A Robin wall in a quartic potential

(a) A particle on x > 0, with ψ′(0) = −(1/2)ψ(0), has H = −d²/dx² + V with V = 9x⁴ (ħ²/2m = 1). Enclose its lowest energy E₀.
(b) A particle on x > 0, with ψ′(0) = −(3/2)ψ(0), has H = −d²/dx² + V with V = 9x⁴ (ħ²/2m = 1). Enclose its lowest energy E₀.

Bounds are rounded outwards (lower ones down, upper ones up). Gaps and percentages come from the rounded numbers as printed.

(a) The energy is ∫(ψ′² + Vψ²) − (1/2)ψ(0)². Completing the square with any W gives ∫((ψ′ + Wψ)² + Uψ²), with U = V + W′ − W², plus a boundary term. The boundary term is (W(0) − 1/2)ψ(0)², so W(0) = 1/2 gives E₀ ≥ inf U.

For W = 1/2, U = 9x⁴ − 1/4, and
  U + 1/4 = 9x⁴ ≥ 0
so E₀ ≥ −1/4 = −0.25.

With W = 1/2 + ax, inf U is largest near a = 1.41. For W = 1/2 + x, U = 9x⁴ + 1 − (x² + x + 1/4), and
  U − 2/5 = 9x⁴ − x² − x + 7/20 = x(x − 1/3)²(9x + 6) + 2(x − 5/12)² + 1/360 ≥ 0
so E₀ ≥ 2/5 = 0.4.

With W = 1/2 + ax + bx², inf U is largest near a = 1.26 and b = 1.41. For W = 1/2 + 5x/4 + 17x²/12, U = 9x⁴ + 17x/6 + 5/4 − (289x⁴/144 + 85x³/24 + 143x²/48 + 5x/4 + 1/4), and
  U − 1 = 1007x⁴/144 − 85x³/24 − 143x²/48 + 19x/12 = (1007/144)x²(x − 3/5)² + (97/20)x(x − 17/30)² + 467x/18000 ≥ 0
so E₀ ≥ 1.

Upper bound. In this form of the energy a trial state needs no condition at 0. Take ψ = (1 + 3x)φ with φ = e^(−3x), so that ψ′/φ = −9x. Averaging over the normalized φ², ⟨xⁿ⁺¹⟩/⟨xⁿ⟩ = (n + 1)/6, so ⟨x⟩ = 1/6, ⟨x²⟩ = 1/18, ⟨x⁴⟩ = 1/54, ⟨x⁵⟩ = 5/324 and ⟨x⁶⟩ = 5/324. Then
  norm = ⟨9x² + 6x + 1⟩ = 1/2 + 1 + 1 = 5/2
  kinetic = ⟨81x²⟩ = 9/2
  potential = ⟨81x⁶ + 54x⁵ + 9x⁴⟩ = 5/4 + 5/6 + 1/6 = 9/4
Also ψ(0)²/∫φ² = 6, so E₀ ≤ (9/2 + 9/4 − 3)/(5/2) = 3/2 = 1.5.

So 1.00 ≤ E₀ ≤ 1.50, a gap of 35% of the height above the sum of min V and the bare contact level (1.44). Numerically (uncertified) E₀ ≈ 1.185. On the same scale the lower bounds −0.25, 0.40 and 1.00 miss it by 100%, 55% and 13%, and the upper by 22%.

(b) The energy is ∫(ψ′² + Vψ²) − (3/2)ψ(0)². The boundary term is (W(0) − 3/2)ψ(0)², so W(0) = 3/2 gives E₀ ≥ inf U.

For W = 3/2, U = 9x⁴ − 9/4, and
  U + 9/4 = 9x⁴ ≥ 0
so E₀ ≥ −9/4 = −2.25.

With W = 3/2 + ax + bx², inf U is largest near a = 0.405 and b = 1.34. For W = 3/2 + 2x/5 + 7x²/5, U = 9x⁴ + 14x/5 + 2/5 − (49x⁴/25 + 28x³/25 + 109x²/25 + 6x/5 + 9/4), and
  U + 37/20 = 176x⁴/25 − 28x³/25 − 109x²/25 + 8x/5 = x(x − 1/2)²(176x/25 + 271/50) + (1/2)x(x − 7/10)² ≥ 0
so E₀ ≥ −37/20 = −1.85.

Upper bound. Take ψ = (1 + 7x/3)φ with φ = e^(−7x/2), so that ψ′/φ = −49x/6 − 7/6. Averaging over the normalized φ², ⟨xⁿ⁺¹⟩/⟨xⁿ⟩ = (n + 1)/7, so ⟨x⟩ = 1/7, ⟨x²⟩ = 2/49, ⟨x⁴⟩ = 24/2401, ⟨x⁵⟩ = 120/16807 and ⟨x⁶⟩ = 720/117649. Then
  norm = ⟨49x²/9 + 14x/3 + 1⟩ = 2/9 + 2/3 + 1 = 17/9
  kinetic = ⟨2401x²/36 + 343x/18 + 49/36⟩ = 49/18 + 49/18 + 49/36 = 245/36
  potential = ⟨49x⁶ + 42x⁵ + 9x⁴⟩ = 720/2401 + 720/2401 + 216/2401 = 1656/2401
Also ψ(0)²/∫φ² = 7, so E₀ ≤ (245/36 + 1656/2401 − 21/2)/(17/9) < −1.590.

So −1.850 ≤ E₀ ≤ −1.590, a gap of 47% of the height above the sum of min V and the bare contact level (0.552). Numerically (uncertified) E₀ ≈ −1.6980. On the same scale the lower bounds −2.250 and −1.850 miss it by 100% and 28%, and the upper by 20%.